Order of two Bloch levels at M in a simple cubic lattice with space group Pn3̄

A particle in the infinite continuum has H = −∇² + V, with

V = 3 C₁ − 0.6 C₂
C₁ = cos x cos y cos z
C₂ = cos(3x + z) − cos(3x − z) + cyclic

Lengths are in units of a/2π and energies of (2πħ/a)²/2m, for a cube of side a. Reciprocal vectors G = (h, j, l) have integer entries, and |G|² = h² + j² + l².

At Bloch vector k = (1/2, 1/2, 0), sector A is even under (x, y, z) → (x + π, y + π, −z), and odd under (−x, −y, −z). Sector B is even under (−x + π, −y + π, z), and odd under (−x, −y, −z). Bound their lowest levels, E_A and E_B, and Δ = E_B − E_A. “+ cyclic” adds the two images, under x → y → z → x, of all the terms before it in its sum.

Bounds and percentage ranges are rounded outwards (lower limits down, upper ones up), and each term in a sum's upper bound is rounded up. Percentages, and bounds on Δ for this V, come from the printed numbers.

Term by term V ≥ −(3×1 + 0.6×6) = −6.6, and subdividing the cell proves V ≥ v = −3.61.

Sector A has symmetrized waves of kinetic energy 0.5, 1.5, 1.5, …, of which 13 are needed.

function | kinetic energy t | mean square
f₁ = sin(x/2 − y/2) | 0.5 | 1/2
f₂ = sin(x/2 − y/2) cos z | 1.5 | 1/4
f₃ = sin(3x/2 + y/2) cos z | 3.5 | 1/4
f₄ = sin(x/2 + 3y/2) cos z | 3.5 | 1/4
f₅ = sin(3x/2 − 3y/2) cos z | 5.5 | 1/4
f₆ = sin(x/2 − 5y/2) | 6.5 | 1/2
f₇ = cos(5x/2 + y/2) sin z | 7.5 | 1/4
f₈ = sin(3x/2 + 5y/2) | 8.5 | 1/2
f₉ = cos(x/2 + y/2) sin 3z | 9.5 | 1/4
f₁₀ = cos(x/2 − 3y/2) sin 3z | 11.5 | 1/4
f₁₁ = sin(x/2 + 7y/2) | 12.5 | 1/2
f₁₂ = cos(7x/2 − y/2) sin z | 13.5 | 1/4
f₁₃ = sin(3x/2 − 7y/2) | 14.5 | 1/2

C₁f₁ = −(1/4) f₂ + (1/4) f₃ − (1/4) f₄ + (1/4) f₅
C₂f₁ = (1/2) f₆ − f₇ + (1/2) f₈ + f₉ − f₁₀ − (1/2) f₁₁ + f₁₂ − (1/2) f₁₃
Vf₁ = −0.75 f₂ + 0.75 f₃ − 0.75 f₄ + 0.75 f₅ − 0.3 f₆ + 0.6 f₇ − 0.3 f₈ − 0.6 f₉ + 0.6 f₁₀ + 0.3 f₁₁ − 0.6 f₁₂ + 0.3 f₁₃

So f₁ has energy θ = 0.5, and squared couplings (after normalization) w₂ = 0.75²/2 = 0.28125, w₃ = 0.75²/2 = 0.28125, w₄ = 0.75²/2 = 0.28125, w₅ = 0.75²/2 = 0.28125, w₆ = 0.3² = 0.09, w₇ = 0.6²/2 = 0.18, w₈ = 0.3² = 0.09, w₉ = 0.6²/2 = 0.18, w₁₀ = 0.6²/2 = 0.18, w₁₁ = 0.3² = 0.09, w₁₂ = 0.6²/2 = 0.18 and w₁₃ = 0.3² = 0.09. W = V − v is nonnegative with mean 3.61 in f₁, so Cauchy–Schwarz gives W ≥ |Wf₁⟩⟨Wf₁|/⟨f₁, Wf₁⟩ (Aronszajn). This rank-one term lifts the lowest level of −∇² + v from −3.11 to at least E, for any E between that and the next level, −2.11, at which Σ w/(t + v − E) ≤ 3.61²/(E + 3.11) − 3.61. At E = −2.15 the left side is 0.28125/0.04 + 0.5625/2.04 + 0.28125/4.04 + 0.09/5.04 + 0.18/6.04 + 0.09/7.04 + 0.18/8.04 + 0.18/10.04 + 0.09/11.04 + 0.18/12.04 + 0.09/13.04 ≤ 7.032 + 0.276 + 0.070 + 0.018 + 0.030 + 0.013 + 0.023 + 0.018 + 0.009 + 0.015 + 0.007 = 7.511 and the right is at least 9.965, so E_A ≥ −2.15. V averages 0 in f₂, so f₁ + u f₂ has energy (0.5 − 0.75 u + 0.75 u²)/(1 + 0.5 u²), and u = 0.61 gives E_A ≤ 0.28.

Sector B starts at t = 0.5, 1.5, 1.5, …, of which 13 are needed.

function | t | mean square
g₁ = sin(x/2 + y/2) | 0.5 | 1/2
g₂ = sin(x/2 + y/2) cos z | 1.5 | 1/4
g₃ = sin(3x/2 − y/2) cos z | 3.5 | 1/4
g₄ = sin(x/2 − 3y/2) cos z | 3.5 | 1/4
g₅ = sin(3x/2 + 3y/2) cos z | 5.5 | 1/4
g₆ = sin(x/2 + 5y/2) | 6.5 | 1/2
g₇ = cos(5x/2 − y/2) sin z | 7.5 | 1/4
g₈ = sin(3x/2 − 5y/2) | 8.5 | 1/2
g₉ = cos(x/2 − y/2) sin 3z | 9.5 | 1/4
g₁₀ = cos(x/2 + 3y/2) sin 3z | 11.5 | 1/4
g₁₁ = sin(x/2 − 7y/2) | 12.5 | 1/2
g₁₂ = cos(7x/2 + y/2) sin z | 13.5 | 1/4
g₁₃ = sin(3x/2 + 7y/2) | 14.5 | 1/2

C₁g₁ = −(1/4) g₂ + (1/4) g₃ − (1/4) g₄ + (1/4) g₅
C₂g₁ = −(1/2) g₆ − g₇ − (1/2) g₈ − g₉ + g₁₀ + (1/2) g₁₁ + g₁₂ + (1/2) g₁₃
Vg₁ = −0.75 g₂ + 0.75 g₃ − 0.75 g₄ + 0.75 g₅ + 0.3 g₆ + 0.6 g₇ + 0.3 g₈ + 0.6 g₉ − 0.6 g₁₀ − 0.3 g₁₁ − 0.6 g₁₂ − 0.3 g₁₃

Here θ = 0.5, and w₂ = 0.75²/2 = 0.28125, w₃ = 0.75²/2 = 0.28125, w₄ = 0.75²/2 = 0.28125, w₅ = 0.75²/2 = 0.28125, w₆ = 0.3² = 0.09, w₇ = 0.6²/2 = 0.18, w₈ = 0.3² = 0.09, w₉ = 0.6²/2 = 0.18, w₁₀ = 0.6²/2 = 0.18, w₁₁ = 0.3² = 0.09, w₁₂ = 0.6²/2 = 0.18 and w₁₃ = 0.3² = 0.09. Now W has mean 3.61, and E = −2.15 lies between −3.11 and −2.11. The sum is 0.28125/0.04 + 0.5625/2.04 + 0.28125/4.04 + 0.09/5.04 + 0.18/6.04 + 0.09/7.04 + 0.18/8.04 + 0.18/10.04 + 0.09/11.04 + 0.18/12.04 + 0.09/13.04 ≤ 7.032 + 0.276 + 0.070 + 0.018 + 0.030 + 0.013 + 0.023 + 0.018 + 0.009 + 0.015 + 0.007 = 7.511, against 3.61²/0.96 − 3.61 ≥ 9.965, so E_B ≥ −2.15. V averages 0 in g₂, so g₁ + u g₂ has energy (0.5 − 0.75 u + 0.75 u²)/(1 + 0.5 u²), and u = 0.61 gives E_B ≤ 0.28.

So far −2.43 ≤ Δ ≤ 2.43, which leaves the order open. Now let P project on a sector's n functions of least kinetic energy, listed above or not. Ritz's upper bound ignores the rest. Schur's lower bound keeps the couplings to them, but lowers V to −3.61 among them. Aronszajn's lowers W = V + 3.61 ≥ 0 to WP(PWP)⁻¹PW, and also bounds the second level, which Temple's inequality needs.

sector | n | Ritz (upper) | Schur | Aronszajn | Temple | (upper − best lower)/splitting | time
A | 1 | 0.50 | −2.24 | −2.15 | no bound | 5.6×10⁴% | 5 ms
A | 3 | 0.28 | −1.37 | −1.19 | no bound | 3.1×10⁴% | 5 ms
A | 9 | 0.08 | −0.37 | −0.30 | −3.29 | 8022% | 6 ms
A | 20 | −0.04 | −0.18 | −0.17 | −0.88 | 2744% | 9 ms
A | 49 | −0.108 | −0.137 | −0.136 | −0.389 | 591% | 25 ms
A | 117 | −0.12912 | −0.13000 | −0.12998 | −0.14597 | 18% | 78 ms
A | 192 | −0.129824 | −0.129890 | −0.129889 | −0.131663 | 1.4% | 0.2 s
B | 1 | 0.50 | −2.24 | −2.15 | no bound | 5.6×10⁴% | 12 ms
B | 3 | 0.28 | −1.37 | −1.19 | no bound | 3.1×10⁴% | 10 ms
B | 9 | 0.05 | −0.33 | −0.27 | −2.68 | 6755% | 11 ms
B | 20 | −0.03 | −0.18 | −0.17 | −0.96 | 2955% | 23 ms
B | 49 | −0.104 | −0.132 | −0.131 | −0.369 | 570% | 19 ms
B | 117 | −0.12439 | −0.12526 | −0.12525 | −0.14119 | 18% | 60 ms
B | 192 | −0.125086 | −0.125153 | −0.125153 | −0.127009 | 1.4% | 0.1 s

Hence 0.004671 ≤ Δ ≤ 0.004803, and A is lower. The table's percentages take the splitting as 0.004737. Among all the levels at this k (uncertified), E_A is shared by bands 1 and 2 and E_B is shared by bands 3 and 4.

First-order perturbation theory gives Δ = 0, missing the splitting. Second order gives 0.5 − 0.28125/1 − 0.5625/3 − 0.28125/5 − 0.09/6 − 0.18/7 − 0.09/8 − 0.18/9 − 0.18/11 − 0.09/12 − 0.18/13 − 0.09/14 ≈ −0.1411 for A, which is provably too low, by 233% to 242% of |Δ|. For B it gives 0.5 − 0.28125/1 − 0.5625/3 − 0.28125/5 − 0.09/6 − 0.18/7 − 0.09/8 − 0.18/9 − 0.18/11 − 0.09/12 − 0.18/13 − 0.09/14 ≈ −0.1411, which is provably too low, by 333% to 342% of |Δ|.

By Hellmann–Feynman, ⟨C⟩ is a level's slope in that term's amplitude. Every term has mean 0 in f₁ and g₁. The means in the converged states are uncertified, and the last column is proved.

term | mean in state A | in state B | Δ without the term
C₁ | −0.34 | −0.34 | [−0.00441, −0.00424]
C₂ | 0.29 | 0.29 | [−0.000001, 0.000001]

Removing C₁ reverses the order.